A correlation in the repulsive lattice gas on the stacked square–octagon lattice

The infinite stacked square–octagon lattice has sites A, B, C and D in each cell (x,y,z). The bonds are A–A(0,0,1), A–B, A–C, A–D(0,−1,0), B–B(0,0,1), B–C(−1,0,0), B–D, C–C(0,0,1), C–D, D–D(0,0,1) and their translates, where a bare letter means cell 0. Each site holds n = 0 or 1 particles. The Boltzmann weight has a factor (3/5)^(nᵢnⱼ) for each bond and (3/2)^nᵢ for each site. Bound ⟨nᵢnⱼ⟩ on sites A and B, averaged over the lattice's symmetries, in any periodic Gibbs state.

Bounds are rounded outwards (lower ones down, upper ones up), and the gaps between them come from the printed numbers.

Averaging over lattice symmetries keeps a state Gibbs. In a Gibbs state any finite set of free sites has Boltzmann probabilities given its boundary (the Dobrushin–Lanford–Ruelle equations), but the boundary's distribution is unknown. So any quantity's average lies between its least and greatest conditional mean, and terms that average to zero by symmetry may be added to it first. The tables give these conditional means, with one boundary state for each distinct row of means, and in each ⟨X⟩ is the wanted average.

Let site 0 = A be free, with the boundary 1 = A(0,0,1), 2 = A(0,0,−1), 3 = B, 4 = C, 5 = D(0,−1,0). Take X = (n₀n₃ + n₀n₄)/2, Y = (n₁ + n₂)/2, V = (n₃ + n₄)/2 and W = n₀. By symmetry ⟨Y⟩ = ⟨V⟩ and ⟨W⟩ = ⟨Y⟩.
boundary | odds 0:1 | X | Y | V | W | X + (1/5)(Y − V) + (1/13)(W − Y) | X + (7/31)(Y − V) + (1/11)(W − Y)
00000 | 2:3 | 0 | 0 | 0 | 3/5 | 0.046 | 0.055
00001 | 10:9 | 0 | 0 | 0 | 9/19 | 0.036 | 0.043
00010 | 10:9 | 9/38 | 0 | 1/2 | 9/19 | 0.173 | 1082/6479
00011 | 50:27 | 27/154 | 0 | 1/2 | 27/77 | 0.102 | 0.094
00110 | 50:27 | 27/77 | 0 | 1 | 27/77 | 0.178 | 0.157
00111 | 250:81 | 81/331 | 0 | 1 | 81/331 | 0.064 | 0.041
01000 | 10:9 | 0 | 1/2 | 0 | 9/19 | 0.098 | 0.111
01001 | 50:27 | 0 | 1/2 | 0 | 27/77 | 0.089 | 0.099
01010 | 50:27 | 27/154 | 1/2 | 1/2 | 27/77 | 0.164 | 0.162
01011 | 250:81 | 81/662 | 1/2 | 1/2 | 81/331 | 0.103 | 0.099
01110 | 250:81 | 81/331 | 1/2 | 1 | 81/331 | 0.125 | 0.109
01111 | 1250:243 | 0.163 | 1/2 | 1 | 0.163 | 0.037 | 0.019
11000 | 50:27 | 0 | 1 | 0 | 27/77 | 0.150 | 0.167
11001 | 250:81 | 0 | 1 | 0 | 81/331 | 0.142 | 0.157
11010 | 250:81 | 81/662 | 1 | 1/2 | 81/331 | 0.164 | 0.167
11011 | 1250:243 | 0.081 | 1 | 1/2 | 0.163 | 0.117 | 0.118
11110 | 1250:243 | 0.1628 | 1 | 1 | 0.1628 | 0.098 | 0.087
11111 | 6250:729 | 729/6979 | 1 | 1 | 729/6979 | 461/12961 | 0.023
X + (1/5)(Y − V) + (1/13)(W − Y) is least at 11111, so ⟨X⟩ ≥ 461/12961. X + (7/31)(Y − V) + (1/11)(W − Y) is greatest at 00010, so ⟨X⟩ ≤ 1082/6479.

Let sites 0 = A and 1 = B be free, with the boundary 2 = A(0,0,1), 3 = A(0,0,−1), 4 = C, 5 = D(0,−1,0), 6 = B(0,0,1), 7 = B(0,0,−1), 8 = C(−1,0,0), 9 = D. Take X = n₀n₁, Y = (n₀ + n₁)/2, V = (n₂ + n₃ + n₄ + n₅ + n₆ + n₇ + n₈ + n₉)/8 and W = (n₂n₆ + n₃n₇)/2. By symmetry ⟨Y⟩ = ⟨V⟩ and ⟨X⟩ = ⟨W⟩.
boundary | X | Y | V | W | X − (1/4)(Y − V) + (1/31)(X − W) | X − (3/14)(Y − V) + (1/20)(X − W)
00000000 | 27/107 | 57/107 | 0 | 0 | 0.127 | 0.1508
00000001 | 81/421 | 201/421 | 1/8 | 0 | 0.110 | 0.126
00000011 | 0.138 | 0.427 | 1/4 | 0 | 0.098 | 0.107
00000111 | 0.094 | 0.386 | 3/8 | 0 | 0.094 | 0.096
00001111 | 0.061 | 0.356 | 1/2 | 0 | 0.099 | 0.095
00010001 | 0.1479 | 0.4218 | 1/4 | 0 | 0.110 | 0.118
00010011 | 0.1068 | 0.3703 | 3/8 | 0 | 0.111 | 0.113
00010111 | 0.0729 | 0.3280 | 1/2 | 0 | 0.118 | 0.113
00011111 | 0.04773 | 0.29653 | 5/8 | 0 | 0.131 | 0.121
00110011 | 0.078 | 0.317 | 1/2 | 0 | 0.126 | 0.121
00110111 | 0.053 | 0.273 | 5/8 | 0 | 0.143 | 0.131
00111111 | 0.035 | 0.239 | 3/4 | 0 | 0.164 | 0.146
01000100 | 0.1479 | 0.4218 | 1/4 | 1/2 | 0.094 | 0.093
01000101 | 0.1068 | 0.3703 | 3/8 | 1/2 | 0.095 | 0.088
01000111 | 0.0729 | 0.3280 | 1/2 | 1/2 | 0.102 | 0.088
01001111 | 0.048 | 0.297 | 5/8 | 1/2 | 0.115 | 0.096
01010101 | 0.078 | 0.317 | 1/2 | 1/2 | 0.110 | 0.096
01010111 | 0.053 | 0.273 | 5/8 | 1/2 | 0.127 | 0.106
01011111 | 0.035 | 0.239 | 3/4 | 1/2 | 0.148 | 0.121
01110111 | 0.037 | 0.226 | 3/4 | 1/2 | 0.153 | 0.126
01111011 | 0.0368125 | 0.2261770 | 3/4 | 0 | 0.169 | 0.150901
01111111 | 0.024 | 0.191 | 7/8 | 1/2 | 0.180 | 0.147
11001100 | 0.0776 | 0.3171 | 1/2 | 1 | 0.09357 | 0.071
11001101 | 0.0533 | 0.2727 | 5/8 | 1 | 0.111 | 0.081
11001111 | 0.035 | 0.239 | 3/4 | 1 | 0.132 | 0.096
11011101 | 0.037 | 0.226 | 3/4 | 1 | 0.137 | 0.101
11011111 | 0.024 | 0.191 | 7/8 | 1 | 0.164 | 0.122
11111111 | 0.016 | 0.154 | 1 | 1 | 0.196 | 0.148
X − (1/4)(Y − V) + (1/31)(X − W) is least at 11001100, so ⟨X⟩ ≥ 0.0935. X − (3/14)(Y − V) + (1/20)(X − W) is greatest at 01111011, so ⟨X⟩ ≤ 0.1510.

Using every such identity gives a linear program for the boundary states' probabilities. Each row below adds one set of free sites, which replaces any that it contains. Gaps are relative to |⟨nᵢnⱼ⟩|, which is 0.112 at the last row's midpoint.
region added | unknowns | ⟨nᵢnⱼ⟩ ≥ | ⟨nᵢnⱼ⟩ ≤ | gap | time
each single site | 18 | 0.041 | 0.163 | 109% | 0.01 s
A, B | 88 | 0.098 | 0.132 | 30% | 0.01 s
D(0,−1,0), A | 146 | 0.099 | 0.126 | 24% | 0.03 s
A, A(0,0,1) | 234 | 0.100 | 0.123 | 21% | 0.07 s
A, B, C | 482 | 0.104 | 0.118 | 13% | 0.2 s
A, B, A(0,0,1) | 1,418 | 0.1071 | 0.1160 | 7.9% | 4 s
A, B, C, A(0,0,1) | 1,210 | 0.1072 | 0.1159 | 7.8% | 2 s
A, A(0,0,1), B(0,0,1), C(0,0,1), A(0,0,2) | 1,306 | 0.1075 | 0.1156 | 7.2% | 2 s

In row 4, the range is [0.016, 0.253] from one region and its own symmetries alone, [0.091, 0.162] with identities between single sites and [0.100, 0.123] with those between pairs. With the weight (3/5)^(nᵢnⱼ) changed to w^(nᵢnⱼ), row 4 gives [0.012, 0.045] at w = 1/4, [0.036, 0.072] at w = 2/5, [0.174, 0.184] at w = 3/4 and [0.226, 0.231] at w = 5/6.